Bounds from concavity in the extended Hubbard model on a chain with hexagons and six sites per cell at n = 1

Spin-½ electrons move on an infinite one-dimensional lattice with sites A, B, C, D, E and F in each cell. Each cell's bonds, with the far end's cell offset in brackets, are of three types:
  α: A–C
  β: A–D, B–C, A–B(1), C–D(1)
  γ: B–F, D–E
Coordination numbers are 3 for A, B, C and D, and 1 for E and F.

  H = Σ_bonds [−t T_ij + V q_i q_j] + Σ_sites (U/2) q_i²,

with T_ij = Σ_σ (c†_iσ c_jσ + h.c.) and q_i = n_i − 1. Here t = 1, V = −0.5 and U = 10. There is n = 1 electron per site, and e is the ground-state energy per site. What do energy bounds at other values of U prove about w = ⟨∂H/∂U⟩ per site, in any ground state at U = 10?

Bounds on e and w are rounded outwards (lower ones down, upper ones up). Gaps come from the printed numbers.

Here w = (1/6)⟨q_i² on A and C⟩ + (1/6)⟨q_i² on B and D⟩ + (1/6)⟨q_i² on E and F⟩, averaged over equivalent terms. The ground state at U = 10 is a trial state at any other U, so e(U) ≤ e(10) + (U − 10)w. A lower bound at a larger U therefore limits w from below, and one at a smaller U from above.

Lower bounds come from Anderson's argument. In a symmetry-averaged state equivalent terms have equal means, so one cell of H has the same mean as any cluster operator h with the same total coefficient for each type of term. That mean is at least the lowest level of h over all particle numbers. The equivalent sites are A ~ C, B ~ D and E ~ F. The coefficients are optimized on the sites A0 B0 C0 F0, and then on A0 A1 B1 C1 F1 A2 D2 E2, there with T_ij and S_i·S_j allowed on further pairs (S_i the spin at i), in 5 s a point. Sites are named by position, so B1 is site B of cell 1. Upper bounds are from matrix-product states of bond dimension up to 56. The gap between the two is given relative to the energy that the upper bound gains over uncorrelated sites, filled at random so as to minimize just the on-site terms. These have energy 0.

At U = 10, with sites numbered from 1 as listed, the coefficients on four sites round to
  h = −T_13 − 4 T_23 − 2 T_24 − 0.06 q_1² + 10.06 q_3² + 10 q_2² + 10 q_4² − 0.5 q_1 q_3 − 2 q_2 q_3 − q_2 q_4.
With 0, 1, 2, … electrons the lowest levels are about 26.50, 14.50, 4.34, −2.991, −2.992, −2.991, 4.34, 14.50, 26.50. The proved minimum gives e ≥ −2.9922/6 = −0.4987.

At U = 20, the coefficients on four sites round to
  h = −T_13 − 4 T_23 − 2 T_24 − 0.03 q_1² + 20.03 q_3² + 20 q_2² + 20 q_4² − 0.5 q_1 q_3 − 2 q_2 q_3 − q_2 q_4.
The levels are about 56.50, 34.52, 14.81, −1.671, −1.670, −1.671, 14.81, 34.52, 56.50. The proved minimum gives e ≥ −1.6714/6 ≥ −0.2786. A separate certificate, not shown, has less rounded coefficients, and its own minimum over all particle numbers gives −0.2784.

The table's other lower bounds, including all those on 8 sites, come from separate certificates that are not shown. Unless stated otherwise, what follows uses the better lower bound in each row.
U | lower bound, 4 sites | lower bound, 8 sites | upper bound | gap
0 | −1.5319 | −1.2759 | – | –
2.5 | −1.0610 | −0.8044 | – | –
5 | −0.7864 | −0.5310 | −0.4930 | 7.7%
7.5 | −0.6139 | −0.3808 | – | –
10 | −0.4987 | −0.2930 | −0.2765 | 6.0%
15 | −0.3587 | −0.1990 | – | –
20 | −0.2784 | −0.1504 | −0.1447 | 3.9%
30 | −0.1914 | −0.1011 | – | –
40 | −0.1455 | −0.0761 | – | –

The chords from U = 10 are:
  to 0: w ≤ (−0.2765 + 1.2759)/10 ≤ 0.100
  to 2.5: w ≤ (−0.2765 + 0.8044)/7.5 ≤ 0.071
  to 5: w ≤ (−0.2765 + 0.5310)/5 ≤ 0.051
  to 7.5: w ≤ (−0.2765 + 0.3808)/2.5 ≤ 0.042
  to 15: w ≥ (−0.1990 + 0.2765)/5 ≥ 0.015
  to 20: w ≥ (−0.1504 + 0.2765)/10 ≥ 0.012
  to 30: w ≥ (−0.1011 + 0.2765)/20 ≥ 0.008
  to 40: w ≥ (−0.0761 + 0.2765)/30 ≥ 0.006
So 0.015 ≤ w ≤ 0.042, from U = 15 and 7.5. The trial state has 0.025 (uncertified). With four sites the range is 0.004 to 0.102.

At U = 5 the best chords go to 7.5 and 2.5: w ≥ (−0.3808 + 0.4930)/2.5 ≥ 0.044 and w ≤ (−0.4930 + 0.8044)/2.5 ≤ 0.125, against 0.074 in the trial state.
At U = 20 the best chords go to 30 and 15: w ≥ (−0.1011 + 0.1447)/10 ≥ 0.004 and w ≤ (−0.1447 + 0.1990)/5 ≤ 0.011, against 0.007 in the trial state.
Thus w falls by at least 0.033 from U = 5 to 20. Concavity also fills in the table: e(12.5) is at least the average of −0.2930 and −0.1990, so at least −0.2460, and at most −0.2765 + 2.5 × (0.042) ≤ −0.1715.